An expectation value from energy bounds for a Coulomb-plus-linear potential in three dimensions

(a) A particle in three dimensions has H = −∇² + V with V = r − 16/r (ħ²/2m = 1). E₀ is its lowest energy. Enclose ⟨1/r⟩₀, the average in the eigenstate of energy E₀.
(b) As in (a), with V = 9r − 16/r.

Bounds are rounded outwards (lower ones down, upper ones up). Gaps and percentages come from the rounded numbers as printed.

(a) The ground state has no node, so work among radial states. Here ∇²ψ = ψ″ + 2ψ′/r, with weight r².

If H + λO ≥ e, then E₀ + λ⟨O⟩₀ ≥ e. With an upper bound on E₀, each sign of λ bounds ⟨O⟩₀ from one side. Here O = 1/r. Take ψ = (1 + r/2)φ with φ = e^(−17r/2), so that ψ′/φ = −17r/4 − 8. Averaging over the normalized φ², ⟨rⁿ⁺¹⟩/⟨rⁿ⟩ = (n + 3)/17, so ⟨1/r⟩ = 17/2, ⟨r⟩ = 3/17, ⟨r²⟩ = 12/289 and ⟨r³⟩ = 60/4913. Then
  norm = ⟨r²/4 + r + 1⟩ = 3/289 + 3/17 + 1 = 343/289
  kinetic = ⟨289r²/16 + 68r + 64⟩ = 3/4 + 12 + 64 = 307/4
  potential = ⟨r³/4 + r² − 3r − 16 − 16/r⟩ = 15/4913 + 12/289 − 9/17 − 16 − 136 = −749158/4913
and E₀ ≤ (307/4 − 749158/4913)/(343/289) < −63.81. That decimal is used below.

For real W(r), integrating ‖ψ′ + Wψ‖² by parts gives H = A†A + U, with A = d/dr + W and U = V + div W − W², where div W = W′ + 2W/r (it is enough to treat ψ that vanish near r = 0). As A†A ≥ 0, H ≥ inf U, and a number lies under U if the difference can be written with no negative term.

With λ = 1/2, V becomes r − 31/(2r). For W = 194/25,
  div W = 388/(25r) and W² = 37636/625
  U = r − 37636/625 + 1/(50r)
  r(U + 7492/125) = r² − 176r/625 + 1/50 = (r − 88/625)² + 137/781250 ≥ 0
so H + (1/2)O ≥ −7492/125 > −59.94. Hence ⟨O⟩₀ ≥ (−7492/125 + 63.81)/(1/2) = 1937/250 > 7.74.

With λ = −1/2, V becomes r − 33/(2r). For W = 413/50,
  div W = 413/(25r) and W² = 170569/2500
  U = r − 170569/2500 + 1/(50r)
  r(U + 33973/500) = r² − 176r/625 + 1/50 = (r − 88/625)² + 137/781250 ≥ 0
so H − (1/2)O ≥ −33973/500 > −67.95. Hence ⟨O⟩₀ ≤ (−33973/500 + 63.81)/(−1/2) = 1034/125 < 8.28.

So 7.74 ≤ ⟨1/r⟩₀ ≤ 8.28, a gap of 6.7% of the observable's standard deviation (8.01). Numerically (uncertified) ⟨1/r⟩₀ ≈ 8.012. On the same scale the lower bound misses it by 3.4%, and the upper by 3.3%.

(b) Take ψ = (1 + r)φ with φ = e^(−9r), so that ψ′/φ = −9r − 8. Averaging over the normalized φ², ⟨rⁿ⁺¹⟩/⟨rⁿ⟩ = (n + 3)/18, so ⟨1/r⟩ = 9, ⟨r⟩ = 1/6, ⟨r²⟩ = 1/27 and ⟨r³⟩ = 5/486. Then
  norm = ⟨r² + 2r + 1⟩ = 1/27 + 1/3 + 1 = 37/27
  kinetic = ⟨81r² + 144r + 64⟩ = 3 + 24 + 64 = 91
  potential = ⟨9r³ + 18r² − 7r − 32 − 16/r⟩ = 5/54 + 2/3 − 7/6 − 32 − 144 = −4763/27
and E₀ ≤ (91 − 4763/27)/(37/27) = −2306/37 < −62.32. That decimal is used below.

With λ = 1, V becomes 9r − 15/r. For W = 38/5,
  div W = 76/(5r) and W² = 1444/25
  U = 9r − 1444/25 + 1/(5r)
  r(U + 4132/75) = 9r² − 8r/3 + 1/5 = 9(r − 4/27)² + 1/405 ≥ 0
so H + O ≥ −4132/75 > −55.10. Hence ⟨O⟩₀ ≥ (−4132/75 + 62.32) = 542/75 > 7.22.

With λ = −1, V becomes 9r − 17/r. For W = 43/5,
  div W = 86/(5r) and W² = 1849/25
  U = 9r − 1849/25 + 1/(5r)
  r(U + 5347/75) = 9r² − 8r/3 + 1/5 = 9(r − 4/27)² + 1/405 ≥ 0
so H − O ≥ −5347/75 > −71.30. Hence ⟨O⟩₀ ≤ (−5347/75 + 62.32)/(−1) = 673/75 < 8.98.

So 7.22 ≤ ⟨1/r⟩₀ ≤ 8.98, a gap of 22% of the observable's standard deviation (8.07). Numerically (uncertified) ⟨1/r⟩₀ ≈ 8.102. On the same scale the lower bound misses it by 11%, and the upper by 11%.